Cutting planes from counting electrons and coupling spins: one C=N bond and one unpaired electron of the methyleneamidogen radical with its C–N bond stretched to 1.60 Å

The methyleneamidogen radical (CH₂N, SMILES C=[N]), with its C–N bond stretched from 1.21 to 1.60 Å. It lies in the yz plane. We keep 5 electrons in 5 atom-centred combinations of ROHF/6-31G orbitals of the doublet, and freeze the other 10. They are 1 = sp(C→N), 2 = sp(N→C), 3 = px(C), 4 = px(N), 5 = py(N).

H = Σ h_pq E_pq + ½ Σ (pq|rs)(E_pq E_rs − δ_qr E_ps), where E_pq = a_p†a_q + b_p†b_q, and a and b annihilate up and down electrons. Our bounds are for this finite model, defined by these rounded integrals, with h_pq = h_qp, (pq|rs) = (qp|rs) = (rs|pq) and all others zero. All energies are in millihartree.
h11 = −2229, h22 = −2726, h33 = −1849, h44 = −2414, h55 = −2415, h12 = −344, h34 = −36
(11|11) = 752, (11|22) = 459, (11|33) = 576, (11|44) = 366, (11|55) = 366, (22|22) = 871, (22|33) = 343, (22|44) = 677, (22|55) = 676, (33|33) = 585, (33|44) = 298, (33|55) = 293, (44|44) = 690, (44|55) = 619, (55|55) = 686
(12|12) = 12, (13|13) = 62, (14|14) = 3, (15|15) = 3, (23|23) = 2, (24|24) = 55, (25|25) = 55, (34|34) = 5, (35|35) = 1, (45|45) = 35
(11|12) = 16, (11|34) = −12, (22|12) = −5, (22|34) = −16, (33|12) = 3, (33|34) = −15, (44|12) = −12, (44|34) = −18, (55|12) = −12, (55|34) = −16
(12|34) = 5, (13|14) = 4, (13|23) = 3, (13|24) = 14, (14|23) = 2, (14|24) = 2, (15|25) = 2, (23|24) = 2, (35|45) = −1

How far can a lower bound on the energy E of the lowest doublet be raised by linear inequalities that can be derived by hand, with no new matrix conditions? The variational 2-RDM (two-electron reduced density matrix) lower bound, or bootstrap, is a semidefinite program. Its unknowns are the one- and two-body moments (expectation values), and it minimizes ⟨H⟩ under conditions that the true state meets. The moments that it finds, the minimizer, need not be those of any state. They can be taken real, and averaged over spin rotations and the changes of orbitals' signs that leave H unchanged. For an open shell, averaging over rotations makes the program smaller but the bound weaker. We start with the sum rules ⟨N⟩ = 5, ⟨E_pq N⟩ = 5⟨E_pq⟩ and ⟨S²⟩ = ¾, and with ⟨O†O⟩ ≥ 0 for every O that removes two electrons (the P condition), adds two (Q) or moves one (G). At each step we try several further conditions, and keep the cheapest that gains at least nine tenths as much as the best.

For orbital 1, say, n1 = E11, q1 = n1 − 1, S1 is its spin, and s1 projects on single occupation. A configuration lists the number of electrons in each orbital. The upper bound comes from a truncated configuration-interaction (CI) trial state, here CI with a fixed number of electrons in each group of orbitals (2 in {1,2}, 2 in {3,4}, 1 in {5}), at −7745.891. Its main configurations, with their weights rounded down, are 11111 48.4%, 02111 17.7%, 20111 11.7%, 11021 8.6%, 20021 5.0%, 11201 3.4%. We build several such states with the help of full CI, which is affordable here, and pick one with a small error. Full CI also guides the search, by showing how much is left to gain. Numbers are computed in floating point unless they are called proved. Proved bounds are rounded outwards. Unproved energies and gains can be off by 1 in their last digit, as we round them so that they add up. Working uses the printed numbers, an expectation value given without working uses the unrounded moments, and a 0 may be a small number rounded.

Step 1. P, Q and G give −7759.245, which leaves a gap of 13.354. We show a few of the moments, rounded, in units of 10⁻³. We mostly pick ones that differ a lot from the trial state's, or that a test below depends on.
moment | meaning | trial state | minimizer
q1q3 | excess electrons in sp(C→N) times excess electrons in px(C) | −61 | −69
S1·S2 | spin correlation of sp(C→N) and sp(N→C) | −444 | −460
S2·S5 | spin correlation of sp(N→C) and py(N) | 49 | 81
S3·S4 | spin correlation of px(C) and px(N) | −536 | −565
S4·S5 | spin correlation of px(N) and py(N) | 133 | 165
E31² | a pair from sp(C→N) to px(C) | 0 | −29
E42² | a pair from sp(N→C) to px(N) | 0 | −30
Against the trial state, the minimizer changes the terms of H that move no electrons by −18.45. Among the others, it saves most on moving a pair from sp(C→N) to px(C) (−1.79), then a pair from sp(N→C) to px(N) (−1.66).

To find the numbered tests, we scan thousands of simple inequalities at the minimizer, and pick a few that it breaks, favouring short ones with a large estimated gain. For contrast, we sometimes add one that it meets.

(1) W = 3 S3·S4 − 5 S4·S5 vanishes unless px(N) has an unpaired electron. If only orbital 3 has one too, W ≥ −9/4, and if only 5 has, W ≥ −5/4. If both have, W is −½ in the quartet and −3 or 4 in the doublets. So W ≥ −3 s4.
⟨3 s4 + 3 S3·S4 − 5 S4·S5⟩ = 3(792) + 3(−565) − 5(165) = −144, which is impossible. The trial state gives 64. Mixing in 144/208 ≈ 69% of the trial state would repair it, so alone it can close at most that much of the gap.

(2) An odd number of electrons in sp(C→N), sp(N→C) and px(C) leaves a net spin. With Y = q1 + q2 + q3 and T = S1 + S2 + S3, Y + 2Tz is odd, so its square is at least 1, and averaging over rotations gives 3Y² + 4T² ≥ 3.
⟨Y²⟩ = ⟨3 − s1 − s2 − s3 + 2 q1q2 + 2 q1q3 + 2 q2q3⟩ = 3000 − 619 − 618 − 793 + 2(−381) + 2(−69) + 2(69) = 208
⟨T²⟩ = ⟨¾ s1 + ¾ s2 + ¾ s3 + 2 S1·S2 + 2 S1·S3 + 2 S2·S3⟩ = ¾(619) + ¾(618) + ¾(793) + 2(−460) + 2(51) + 2(−61) = 582.5
⟨3Y² + 4T² − 3⟩ = 3(208) + 4(582.5) − 3000 = −46, which is impossible. The trial state gives 35. So alone it can close at most 46/81 ≈ 57% of the gap.

A condition's cost is its number of Lagrange multipliers: one for an equation or inequality, and r(r + 1)/2 for each spin block with r rows, which makes 1000 for P, Q and G. Its gain is the rise in the bound when we add it and solve again.
condition | cost | gain
(1) alone | 1 | 1.591
(2) alone | 1 | 0.667
(1) and (2) | 2 | 2.384
(2) for every choice of orbitals | 10 | 0.809
(1) for every choice of orbitals | 60 | 1.591
We keep (1) and (2), and the gap falls to 10.970.

Step 2. The unit is now 10⁻⁴.
moment | meaning | trial state | minimizer
q1q4 | excess electrons in sp(C→N) times excess electrons in px(N) | 607 | 685
S1·S2 | spin correlation of sp(C→N) and sp(N→C) | −4436 | −4624
S1·S5 | spin correlation of sp(C→N) and py(N) | −546 | −917
S2·S5 | spin correlation of sp(N→C) and py(N) | 493 | 877
E43 | an electron from px(C) to px(N) | 7643 | 7769

(3) Let F be the part of H on px(C), px(N) and py(N), with the mean field of electrons outside (1 in orbital 1, 1 in orbital 2), which makes h33 = −962, h44 = −1400, h55 = −1402, h34 = −67, h35 = 0 and h45 = 0.
Diagonalizing it for each number of electrons and spin that can occur there, and rounding down to eighths, shows that F is at least: (0, 0) 0, (1, ½) −1410.125, (2, 0) −2219.75, (2, 1) −2254.875, (3, ½) −2666.75, (3, 3/2) −2595, (4, 0) −2532, (4, 1) −2500.625, (5, ½) −1944.125, (6, 0) −809.
With X = n3 + n4 + n5 − 3 and T = S3 + S4 + S5, it follows that F ≥ L = −2685 − 136 X + 246 X² + 24 T². This is a subsystem constraint.
As plain numbers, the minimizer has ⟨F⟩ = −2663.09, ⟨X⟩ = −0.0002, ⟨X²⟩ = 0.0002 and ⟨T²⟩ = 0.7711, so ⟨F − L⟩ = −2663.09 + 2685 + 136(−0.0002) − 246(0.0002) − 24(0.7711) ≈ 3.33, so it holds. The trial state gives 6.74.

(4) An odd number of electrons in sp(C→N), sp(N→C) and px(N) leaves a net spin. With Y = q1 + q2 − q4 and T = S1 + S2 + S4, Y + 2Tz is odd, so 3Y² + 4T² ≥ 3.
⟨Y²⟩ = ⟨3 − s1 − s2 − s4 + 2 q1q2 − 2 q1q4 − 2 q2q4⟩ = 30000 − 6210 − 6211 − 7827 + 2(−3789) − 2(685) − 2(−683) = 2170
⟨T²⟩ = ⟨¾ s1 + ¾ s2 + ¾ s4 + 2 S1·S2 + 2 S1·S4 + 2 S2·S4⟩ = ¾(6210) + ¾(6211) + ¾(7827) + 2(−4624) + 2(−509) + 2(445) = 5810
⟨3Y² + 4T² − 3⟩ = 3(2170) + 4(5810) − 30000 = −250, which is impossible. The trial state gives 417. So alone it can close at most 250/667 ≈ 37% of the gap.

(5) W = 5 S1·S2 − 3 S2·S5 vanishes unless sp(N→C) has an unpaired electron. If only orbital 1 has one too, W ≥ −15/4, and if only 5 has, W ≥ −¾. If both have, W is ½ in the quartet and −4 or 3 in the doublets. So W ≥ −4 s2.
⟨4 s2 + 5 S1·S2 − 3 S2·S5⟩ = 4(6211) + 5(−4624) − 3(877) = −907, which is impossible. The trial state gives 585. So alone it can close at most 907/1492 ≈ 61% of the gap.

condition | cost | gain
(4) alone | 1 | 0.087
(5) alone | 1 | 1.009
(4) and (5) | 2 | 1.180
(4) for every choice of orbitals | 30 | 0.095
(5) for every choice of orbitals | 60 | 1.319
We keep (5) for every choice of orbitals, and the gap falls to 9.651.

Step 3.
moment | meaning | trial state | minimizer
S1·S2 | spin correlation of sp(C→N) and sp(N→C) | −4436 | −4571
S1·S4 | spin correlation of sp(C→N) and px(N) | −529 | −706
S3·S5 | spin correlation of px(C) and py(N) | −1748 | −1979
E31² | a pair from sp(C→N) to px(C) | 0 | −321
E42² | a pair from sp(N→C) to px(N) | 0 | −337

(6) An odd number of electrons in sp(C→N), sp(N→C) and px(N) leaves a net spin. With Y = q1 + q2 + q4 and T = S1 + S2 + S4, Y + 2Tz is odd, so 3Y² + 4T² ≥ 3.
⟨Y²⟩ = ⟨3 − s1 − s2 − s4 + 2 q1q2 + 2 q1q4 + 2 q2q4⟩ = 30000 − 6155 − 6160 − 7800 + 2(−3841) + 2(719) + 2(−717) = 2207
⟨T²⟩ = ⟨¾ s1 + ¾ s2 + ¾ s4 + 2 S1·S2 + 2 S1·S4 + 2 S2·S4⟩ = ¾(6155) + ¾(6160) + ¾(7800) + 2(−4571) + 2(−706) + 2(564) ≈ 5660
⟨3Y² + 4T² − 3⟩ = 3(2207) + 4(5660) − 30000 = −739, which is impossible. The trial state gives 417. So alone it can close at most 739/1156 ≈ 64% of the gap.

condition | cost | gain
(6) alone | 1 | 0.407
(4) alone | 1 | 0.475
(6) for every choice of orbitals | 10 | 0.473
(4) for every choice of orbitals | 30 | 0.553
The last addition has raised the gain of (4) from 0.087 to 0.475. We keep (4) for every choice of orbitals, and the gap falls to 9.098.

In one more step we solve with 7 conditions, but the one that we would keep narrows the gap by under 1%. We stop without it.

Erdahl's T1 condition is ⟨O†O + OO†⟩ ≥ 0 for any sum O of products of three annihilators. The three-body terms cancel. T2 is like T1, but for products of a creator followed by two annihilators. T2′ extends T2 by letting each of its two squares add its own single annihilators, on any of the same orbitals, to O.
These three additions cost 92, and close 32% of the gap. Leaving out each addition in turn would lose 1.144, 1.777 and 0.553. For comparison, P, Q and G would leave 3.121 with all of T1 at a cost of 875, or 1.090 with all of T2′ at a cost of 10455. On top of all of T2′, our inequalities would add next to nothing.

For the member of the multiplet with Sz = S, which S₊ annihilates, instead of the average over rotations, P, Q and G alone would cost 2795 and leave an energy gap of 5.678.

For the conditions that we kept, the Lagrange multipliers write H as a constant plus terms with nonnegative expectation values (a sum-of-squares certificate, too long to print). Rounding them and the trial state, checking in exact arithmetic and rounding the result outwards proves −7754.989 ≤ E ≤ −7745.891.
Evaluating the certificate in the trial state shows where the remaining gap is, rounded so as to add up: 0.617 in P, 0.424 in Q, 5.041 in G, 1.087 in (1) and (2), 1.359 in (5) for every choice of orbitals and 0.570 in (4) for every choice of orbitals. Full CI gives −7746.366, so 0.475 of the gap is the trial state's own error.